Three proposed lower bounds for three attracting masses, 3, 3 and 5

In the 3D continuum (ħ = 1), three particles with masses 3, 3 and 5 have
H = p₁²/6 + p₂²/6 + p₃²/10 − 5/r₁₂ − 1/r₁₃ − 2/r₂₃.
E is the bottom of the spectrum at zero total momentum, with no exchange symmetry imposed.
Test these claims.
(a) The local energy of exp(−15r₁₂/4 − 15r₁₃/16 − 15r₂₃/8) is at least its value for a large triangle, where the 1/r terms vanish and no cosine exceeds 1: E ≥ (−75/4 − 15/16 − 15/4 − 75/16 − 75/8 − 45/32)/4.
(b) The local energy of exp(−15r₁₂/2 − 15r₁₃/8 − 15r₂₃/4) is −375/16 − (75/16)·cos θ₁ − (75/8)·cos θ₂ − (45/32)·cos θ₃, with θᵢ the angle at i. A triangle's cosines sum to at most 3/2, at 60°, so E ≥ −375/16 − (75/16 + 75/8 + 45/32)/2.
(c) E is concave in the inverse masses and couplings, so they may be replaced by their means, 13/45 and 8/3. Hall and Post's bound then gives E ≥ −(9/8)·(8/3)²/(13/45).

Final and intermediate bounds are rounded outwards (lower ones down, upper ones up) unless marked otherwise, with their coefficients rounded in the safe direction. The gap comes from the printed bounds.

1. A trial state. Any state's mean energy bounds E from above. Put r₁₂ = x + y, r₁₃ = x + z, r₂₃ = y + z, with volume r₁₂r₁₃r₂₃ dx dy dz. For the weight exp(−αx − βy − γz), let Π = αβγ. In units of 1/Π³, the overlap (the integral of 1) is 2(α + β + γ)(αβ + αγ + βγ) − 4Π, and the integral of 1/r₁₂ is 2α²β² + (α + β + γ)Π. By parts, ψ = e^(−F) has ⟨p²⟩ = ⟨∇²F⟩/2. Take ψ = exp(−5r₁₂/2 − r₁₃ − 3r₂₃/2).
ψ² has (α, β, γ) = (7, 8, 5), Π = 280 and overlap 2·20·131 − 4·280 = 4120. 1/r₁₂ gives 2·56² + 5600 = 11872, 1/r₁₃ gives 2·35² + 5600 = 8050 and 1/r₂₃ gives 2·40² + 5600 = 8800.
Then p₁² gives (5/2)·11872 + 8050 = 37730, p₂² gives (5/2)·11872 + (3/2)·8800 = 42880 and p₃² gives 8050 + (3/2)·8800 = 21250. The kinetic energy is (1/6)·37730 + (1/6)·42880 + 0.1·21250 = 15560 and the net attraction is 5·11872 + 8050 + 2·8800 = 85010.
Multiplying the exponents by λ gives ⟨H⟩ ≤ 3.7767λ² − 20.633λ. At λ ≈ 2.732, E ≤ −20.633²/(4·3.7767) ≤ −28.18.

2. A bound that holds. Each of these momenta is conjugate to its pair's separation, and is squared using p₁ + p₂ + p₃ = 0:
k₁₂ = 0.55p₁ − 0.45p₂, k₁₂² = 0.55p₁² + 0.45p₂² − 0.2475p₃²
k₁₃ = p₁/3 − 2p₃/3, k₁₃² = p₁²/3 − 2p₂²/9 + 2p₃²/3
k₂₃ = p₂/4 − 3p₃/4, k₂₃² = −3p₁²/16 + p₂²/4 + 3p₃²/4
The kinetic energy is at least 0.314k₁₂² + 0.0764k₁₃² + 0.169k₂₃², term by term:
p₁²: 0.55·0.314 + (1/3)·0.0764 − (3/16)·0.169 ≤ 1/6
p₂²: 0.45·0.314 − (2/9)·0.0764 + (1/4)·0.169 ≤ 1/6
p₃²: −0.2475·0.314 + (2/3)·0.0764 + (3/4)·0.169 ≤ 0.1
As ak² − g/r ≥ −g²/(4a), E ≥ −(25/0.314 + 1/0.0764 + 4/0.169)/4 ≥ −29.10.

3. The claims.
(a) comes to −9.73 (rounded down), and is false: the trial state lies at least 18.45 below it. Those exponents are half the cusp values, so −5/(2r₁₂) − 1/(2r₁₃) − 1/r₂₃ is left over and the local energy has no lower bound.
(b) comes to −31.17 (rounded up). That's true, as E ≥ −29.10, but the argument fails. With unequal weights the equilateral triangle isn't the worst: the cosine terms reach 75/8 + 75/16 − 45/32 ≈ 12.66, not 7.734.
(c) comes to −27.70 (rounded down), and is false: the trial state lies at least 0.48 below it. Concavity runs the other way: the symmetric system is the mean of the six relabellings of this one, so its energy is at least E.

Result: −29.10 ≤ E ≤ −28.18. The gap is 3.3% of the trial state's total binding, 28.18.